Casimir inequalities for a spin-(2, ½, ½, ½) Heisenberg strip with four sites, one square and one pentagon per cell

Each cell n ∈ ℤ has spins aₙ, bₙ, cₙ and dₙ of lengths 2, ½, ½ and ½ (ħ = 1), and

H = Σₙ [aₙ·bₙ + aₙ·cₙ + bₙ·dₙ + bₙ·aₙ₊₁ − cₙ·bₙ₊₁ + dₙ·cₙ₊₁].

Bound the ground-state energy per cell, e, in exact rationals by adding angular momenta.

Bounds and percentage ranges are rounded outwards (lower ends down, upper ends up). The gap and percentages come from the printed bounds.

Averaged over n, let x = ⟨aₙ·bₙ⟩, y = ⟨aₙ·cₙ⟩, z = ⟨bₙ·dₙ⟩, u = ⟨bₙ·aₙ₊₁⟩, v = ⟨cₙ·bₙ₊₁⟩ and w = ⟨dₙ·cₙ₊₁⟩, so that e = x + y + z + u − v + w. A block here is two groups of spins, with one coupling inside each and one between them. The pairs in a group of total length A add up to [A(A + 1) − Σs(s + 1)]/2, and groups of lengths A ≥ B have a scalar product in [−B(A + 1), AB]. A block's lowest level is a linear inequality on the means, and a linear program combines these.

Single bonds give x ≥ −3/2, y ≥ −3/2, z ≥ −3/4, u ≥ −3/2, v ≤ 1/4 and w ≥ −3/4, so e ≥ −3/2 − 3/2 − 3/4 − 3/2 − 1/4 − 3/4 = −25/4 = −6.25.

Blocks of three spins:
- b₁·(a₁ + d₁) ≥ −½×(5/2 + 1), so x + z ≥ −7/4 (the last optimum had −9/4).
- b₁·(a₁ + a₂) ≥ −½×(4 + 1), so x + u ≥ −5/2 (was −3).
- c₂·(d₁ + a₂) ≥ −½×(5/2 + 1), so y + w ≥ −7/4 (was −9/4).
- b₁·(d₁ + a₂) ≥ −½×(5/2 + 1), so z + u ≥ −7/4 (was −9/4).
Then e = (1/2)(x + z) + (1/2)(x + u) + (y + w) + (1/2)(z + u) − v ≥ −7/8 − 5/4 − 7/4 − 7/8 − 1/4 = −5. An optimal point is x = −5/4, y = −3/2, z = −1/2, u = −5/4, v = 1/4, w = −1/4.

Blocks of four spins:
- b₁·(a₁ + d₁ + a₂) ≥ −½×(9/2 + 1), so x + z + u ≥ −11/4 (was −3).
Then e = (x + z + u) + (y + w) − v ≥ −11/4 − 7/4 − 1/4 = −19/4 = −4.75. An optimal point is x = −1, y = −3/2, z = −1/4, u = −3/2, v = 1/4, w = −1/4. Such blocks of five or six gain nothing in x, y, z, u, v and w alone.

All two-group blocks of up to six among seven consecutive spins (ordered a₁, b₁, c₁, d₁, a₂, …), with 24 unknowns, stay at −19/4.

From above, take products of blocks in which two groups at full length are coupled to their least total spin. The projection theorem gives the moments, and a bond between blocks has their product. Periods of 1 and 2 cells were searched.
- Single spins, repeated every cell: point a₁, d₁ up and b₁, c₁ down. Then x = −1, y = −1, z = −1/4, u = −1, v = 1/4 and w = −1/4, so e ≤ −15/4 = −3.75.
- Pairs, repeated every cell: couple a₁ with c₁ to total spin 3/2, pointing up, so that ⟨a₁·c₁⟩ = −3/2, ⟨aᶻ₁⟩ = 9/5 and ⟨cᶻ₁⟩ = −3/10; point d₁ up and b₁ down. Then x = −9/10, y = −3/2, z = −1/4, u = −9/10, v = 3/20 and w = −3/20, so e ≤ −77/20 = −3.85.
- Up to five spins, repeated every cell: couple d₁ + a₂ (spin 5/2) with b₁ + c₂ (spin 1) to total spin 3/2, pointing up, so that, for example, ⟨b₁·d₁⟩ = −7/20, ⟨b₁·a₂⟩ = −7/5, ⟨dᶻ₁⟩ = 21/50, ⟨aᶻ₂⟩ = 42/25 and ⟨bᶻ₁⟩ = −3/10. Then x = −63/125, y = −7/5, z = −7/20, u = −7/5, v = 9/100 and w = −7/20, so e ≤ −2047/500 = −4.094.

Numerically, locally translation-invariant density matrices on 9 spins certify e ≥ −4.647 (0.8 s for the best cluster tried), and a matrix-product state of bond dimension 32 certifies e ≤ −4.571 (0.7 s). The gap between the rational bounds −19/4 and −2047/500 is 0.656, about 14% of |e| ≈ 4.571. By the numerical bounds, the rational lower bound's own error is 15 to 28% of that gap.

The matrix-product state has x = −1.182, y = −1.361, z = −0.304, u = −1.191, v = 0.179 and w = −0.353 (uncertified). Its excess over −19/4, which includes its own error, is the sum of each inequality's slack times its multiplier:

inequality | slack | multiplier | product
x + z + u ≥ −11/4 | 0.073 | 1 | 0.073
y + w ≥ −7/4 | 0.036 | 1 | 0.036
v ≤ 1/4 | 0.071 | 1 | 0.071

These products, from the rounded means, add up to 0.180.